Exactly solvable pieces for the spin-3/2 Heisenberg model on an eight-coordinated hexagonal net, J = (1, 1)

Spins 3/2 sit on an infinite eight-coordinated hexagonal net. Its 3D cell has three sites (A1 to A3), and A2(2,1,0) is A2 shifted by (2,1,0) cells. Each cell's twelve bonds form two symmetry classes:
class 1, J₁ = 1: A1–A2, A1–A2(2,1,0), A1–A3(0,0,1), A1–A3(1,−1,1), A2–A3, A2–A3(−1,−2,0) (making separate nets)
class 2, J₂ = 1: A1–A1(0,1,0), A1–A1(1,1,0), A2–A2(1,0,0), A2–A2(0,1,0), A3–A3(1,0,0), A3–A3(1,1,0) (making sheets)
H = Σ J Sᵢ·Sⱼ counts each bond once, with ħ = 1. Bound the ground-state energy per site, e.

Decimal bounds are rounded outwards (lower ones down, upper ones up). Gaps and percentages come from the printed numbers.

Let cₖ be the mean of ⟨S·S⟩ over class k. The classes have 2 and 2 bonds per site, so e = 2c₁ + 2c₂. An operator inequality on a small piece, averaged over its symmetry copies, constrains c₁ and c₂ in any state. Minimizing e under such constraints gives a lower bound. A piece's sites are numbered as listed, and a sum of spins shares its letter with its quantum number.

Single bonds allow −15/4 ≤ c₁, c₂ ≤ 9/4, so e ≥ −15, with the optimum c = (−15/4, −15/4).

Stars.
(a) On the eight-arm star {A1, A2, A1(0,1,0), A1(0,−1,0), A3(0,0,1), A1(1,1,0), A1(−1,−1,0), A2(2,1,0), A3(1,−1,1)}, K = S₂+…+S₉ and T = S₁+K give S₁·K = (1/2)T(T+1) − (1/2)K(K+1) − 15/8, with minimum −39/2 at (K, T) = (12, 21/2) (next −18 at (11, 19/2), then −33/2 at (10, 17/2)). Its bonds 1–2, 1–5, 1–8, 1–9 (class 1) and 1–3, 1–4, 1–6, 1–7 (class 2) give 4c₁ + 4c₂ ≥ −39/2, which the last optimum's −30 violates.
By (a), e = (1/2)(4c₁ + 4c₂) ≥ −39/4, now at c = (−9/4, −21/8).

Complete multipartite pieces.
(b) On the square {A1, A2(1,0,0), A2, A1(−1,−1,0)} (opposite corners first), K = S₁+S₂, L = S₃+S₄ and T = K+L give K·L = (1/2)T(T+1) − (1/2)L(L+1) − (1/2)K(K+1), with minimum −12 at (K, L, T) = (3, 3, 0) (next −11 at (3, 3, 1)). Its bonds 1–3, 2–4 (class 1) and 1–4, 2–3 (class 2) give 2c₁ + 2c₂ ≥ −12, which the last optimum's −39/4 satisfies.
They gain nothing, as c = (−9/4, −21/8) still satisfies both inequalities kept for these pieces. The other is 4c₂ ≥ −12, from equal weights on the square {A1, A1(1,0,0), A1(0,−1,0), A1(1,1,0)} (opposite corners first).

Trial states give upper bounds.
Point the spins in a plane, with A1 at 0°, A2 at 180°, A3 at 0°, and turn them by 120°, 120° and 180° per cell along the three axes. Then c₁ = (9/4)cos 180° and c₂ = (9/4)cos 120°, so e ≤ −27/4 = −6.75.
Put A3 down and A1 and A2 up, reversing with each step along the second axis. Then 4 of 6 and 4 of 6 bonds are antiparallel, so c = (−3/4, −3/4) and e ≤ −3.
On each antiparallel bond, with i up and j down, now apply exp(−2iθ SˣᵢSʸⱼ), and write s = sin θ, u = cos θ. These gates commute, and a partner of spin S shortens a site's mean spin by u^(2S). Summing 2S over a site's partners gives m = 18 (A1) and 15 (A2, A3). With g = uᵐ⁻¹, a gated bond's ⟨S·S⟩ is multiplied by gᵢgⱼ + s(gᵢ + gⱼ), and any other's by u^(2S) for each partner that its ends don't share:
  c₁ = −(3/4)u²⁸ − (3/4)u³¹ + (3/4)u³³ − (9/4)su¹⁴ − (3/4)su¹⁷
  c₂ = −(3/4)u²⁸ + (3/4)u³⁰ − (3/4)u³⁴ − (3/2)su¹⁴ − (3/2)su¹⁷
At s = 0.12, c ≈ (−0.944287, −0.916660) and e ≤ −3.7218.

Each row keeps the pieces above it, except in the last column. Gaps run from the exact fractions above to the −27/4 of the coplanar state, relative to its magnitude.
pieces added | inequalities kept for these pieces (the strongest for each left side) | e ≥ | gap | e ≥ from these and single bonds
single bonds | 4 | −15.0000 | 122% | −15.0000
stars | 7 | −9.7500 | 44% | −9.7500
complete multipartite pieces | 2 | −9.7500 | 44% | −12.0000
The last column also rests on:
  for complete multipartite pieces, e = (2c₁ + 2c₂) ≥ −12
Of the inequalities kept in all rows together, six aren't printed above, as no bound in the table needs them.

So −9.7500 ≤ e ≤ −6.7500. With e ≤ −27/4, single bonds and the lettered inequalities force c₁ ≤ 0.375; c₂ ≤ 0.375.

Varying J₂ alone also uses:
  4c₁ ≥ −21/2, from equal weights on the four-arm star {A1, A2, A3(0,0,1), A2(2,1,0), A3(1,−1,1)}
  4c₂ ≥ −21/2, from equal weights on the four-arm star {A1, A1(0,1,0), A1(0,−1,0), A1(1,1,0), A1(−1,−1,0)}
The bound is then a broken line:
J₂ | optimal c | e ≥
0 to 1 | (−21/8, −9/4) | −21/4 − (9/2)J₂
1 to 2 | (−9/4, −21/8) | −9/2 − (21/4)J₂